TM gap above band 3 of a rectangular photonic crystal of round rods, with plane group pm

Light in the plane of an infinite crystal obeys −∇²E = (2πν)² εE, for the field perpendicular to the plane, where ν is 1 over the vacuum wavelength. The cell is spanned by perpendicular vectors of lengths 1 and 1.25. With centres in fractional coordinates, ε = 12 in a disc of radius 0.09 centred at (1/2, 0.35); ε = 12 in discs of radius 0.13 centred at (1/4, 0) and (3/4, 0); and ε = 1 elsewhere. Bound max ν₃(k) and min ν₄(k) over the Brillouin zone.

Bounds, including that on |k|, are rounded outwards (lower ones down, upper ones up). So are the percentages that bound gap/midgap, which come from the printed bounds on ν.

Wave vectors are listed in the reciprocal basis, so exp(2πi G·r) is periodic for integers G = (h, j), and |G|² = h² + 0.64j². The discs fill f = π×0.09²/1.25 ≈ 0.02036 and 2×π×0.13²/1.25 ≈ 0.08495 of the cell. So ε has mean 2.158 and Fourier coefficients 11 × Σ f F S, where F = 2J₁(x)/x at x = 2π|G| × radius, and S is the mean of exp(−2πi G·r) over the centres. These are the first few, with each entry calculated from unrounded values:

G | G² | x | F | S | coefficient
(0, 1) | 0.64 | 0.45, 0.65 | 0.975, 0.948 | −0.588 − 0.809i, 1 | 0.757 − 0.177i
(1, 0) | 1 | 0.57, 0.82 | 0.961, 0.919 | −1, 0 | −0.215
(1, 1) | 1.64 | 0.72, 1.05 | 0.936, 0.869 | 0.588 + 0.809i, 0 | 0.123 + 0.170i
(0, 2) | 2.56 | 0.90, 1.31 | 0.901, 0.801 | −0.309 + 0.951i, 1 | 0.686 + 0.192i
(1, 2) | 3.56 | 1.07, 1.54 | 0.864, 0.731 | 0.309 − 0.951i, 0 | 0.060 − 0.184i
(2, 0) | 4 | 1.13, 1.63 | 0.848, 0.702 | 1, −1 | −0.466
(2, 1) | 4.64 | 1.22, 1.76 | 0.826, 0.660 | −0.588 − 0.809i, −1 | −0.725 − 0.150i

Write [g] for a function's matrix in the kept plane waves. Ritz's method, with [ε], gives upper bounds. By Cauchy–Schwarz, multiplication by a positive g is at least the operator that is [1/g]⁻¹ on those waves and 0 on the rest. Apply that to g = c − ε, with a constant c > 12. The omitted waves then decouple and see ε = c. So replacing [ε] by c − [1/g]⁻¹ gives lower bounds, so long as each omitted wave has |k + G|² ≥ cν².

Symmetry and time reversal leave 1/4 of the zone, a quadrilateral with corners Γ = (0, 0), Y = (0, 1/2), X = (1/2, 0) and S = (1/2, 1/2). There |k| ≤ 0.641, so c = (least omitted |G| − 0.641)²/0.73², rounded down, serves up to ν = 0.73. Where a coarse search puts the edges:

waves | next G² | c | ν₃ at X | ν₄ at S | time
15 | 4 | 3.46 | ≤ 0.522, no lower bound | ≤ 0.618, no lower bound | 4 ms
47 | 11.56 | 14.2 | [0.425, 0.490] | [0.560, 0.613] | 13 ms
133 | 35.24 | 52.6 | [0.4784, 0.4839] | [0.6065, 0.6092] | 77 ms
353 | 89.96 | 146 | [0.4822, 0.4835] | [0.60825, 0.60876] | 1.1 s

With 353 waves, the symmetry points and corners have:

k | vacuum ν² | ν₃ | ν₄
Γ | 0, 16/25 (×2), 1 (×2) | [0.448, 0.450] | [0.634, 0.636]
Y | 4/25 (×2), 29/25 (×4) | [0.448, 0.450] | [0.655, 0.657]
X | 1/4 (×2), 0.89 (×4) | [0.482, 0.484] | [0.681, 0.682]
S | 0.41 (×4) | [0.438, 0.440] | [0.608, 0.609]

The quadratic form is convex in k. So on a triangle, the top Ritz value in the centre's three lowest states is greatest at a corner, and bounds ν₃ from above. Five triangles give ν₃ ≤ 0.5082:

corners | its ν there
Γ, Y, S | 0.5082, 0.4722, 0.4993
Γ, (1/4, 0), (1/4, 1/4) | 0.4686, 0.4745, 0.4484
(1/4, 0), X, (1/4, 1/4) | 0.4726, 0.5047, 0.4545
(1/4, 1/4), X, (1/2, 1/4) | 0.4556, 0.5041, 0.4716
(1/4, 1/4), (1/2, 1/4), S | 0.4460, 0.4755, 0.4545

For ν₄, take the lower-bound form, replace it by its tangent in k at the centre, and add a large penalty, of rank three, on its own three lowest states there. The least eigenvalue is then at most ν₄², and concave in k, so it's least at a corner. Five triangles give ν₄ ≥ 0.5591:

corners | its ν there
Γ, Y, (1/4, 1/4) | 0.5860, 0.6278, 0.6331
Γ, X, (1/4, 1/4) | 0.5921, 0.6134, 0.6317
(1/4, 1/4), Y, (1/4, 1/2) | 0.6313, 0.6398, 0.6365
(1/4, 1/4), (1/4, 1/2), S | 0.6334, 0.6334, 0.5643
(1/4, 1/4), X, S | 0.6224, 0.6448, 0.5591

Now bisect the worst cell repeatedly, each half keeping its parent's bound if that is better.

triangles | max ν₃ ≤ | min ν₄ ≥ | gap/midgap ≥ | time
2 + 2 | 0.5211 | 0.4777 | not proved | 0.7 s
5 + 5 | 0.5082 | 0.5591 | 9.5% | 2.2 s
20 + 20 | 0.4838 | 0.6073 | 22.6% | 9.3 s
80 + 80 | 0.4835 | 0.6082 | 22.8% | 36 s

So 0.4835 < ν < 0.6082 has no TM mode. Conversely ν₃ ≥ 0.4822 at X and ν₄ ≤ 0.60876 at S, which encloses both edges and limits the ratio to 23.3%. Before rounding, the cutoff's uncertainty in those two levels makes up nearly all of the enclosures' combined width. Those two Ritz states hold 84% and 17% of their electric energy where ε = 12.

TE modes fill this gap: band 2 runs from below 0.386 at Y to above 0.666 at Γ.

With 147 waves and other sizes:

radius | max ν₃ | min ν₄
0.075, 0.115 | [0.519, 0.530] | [0.620, 0.624]
0.085, 0.125 | [0.489, 0.498] | [0.611, 0.615]
0.095, 0.135 | [0.463, 0.471] | [0.598, 0.603]
0.105, 0.145 | [0.440, 0.448] | [0.582, 0.588]

Raising ε anywhere lowers every frequency, so 0.53 < ν < 0.582 stays free of TM modes even if each radius errs independently by up to 0.015.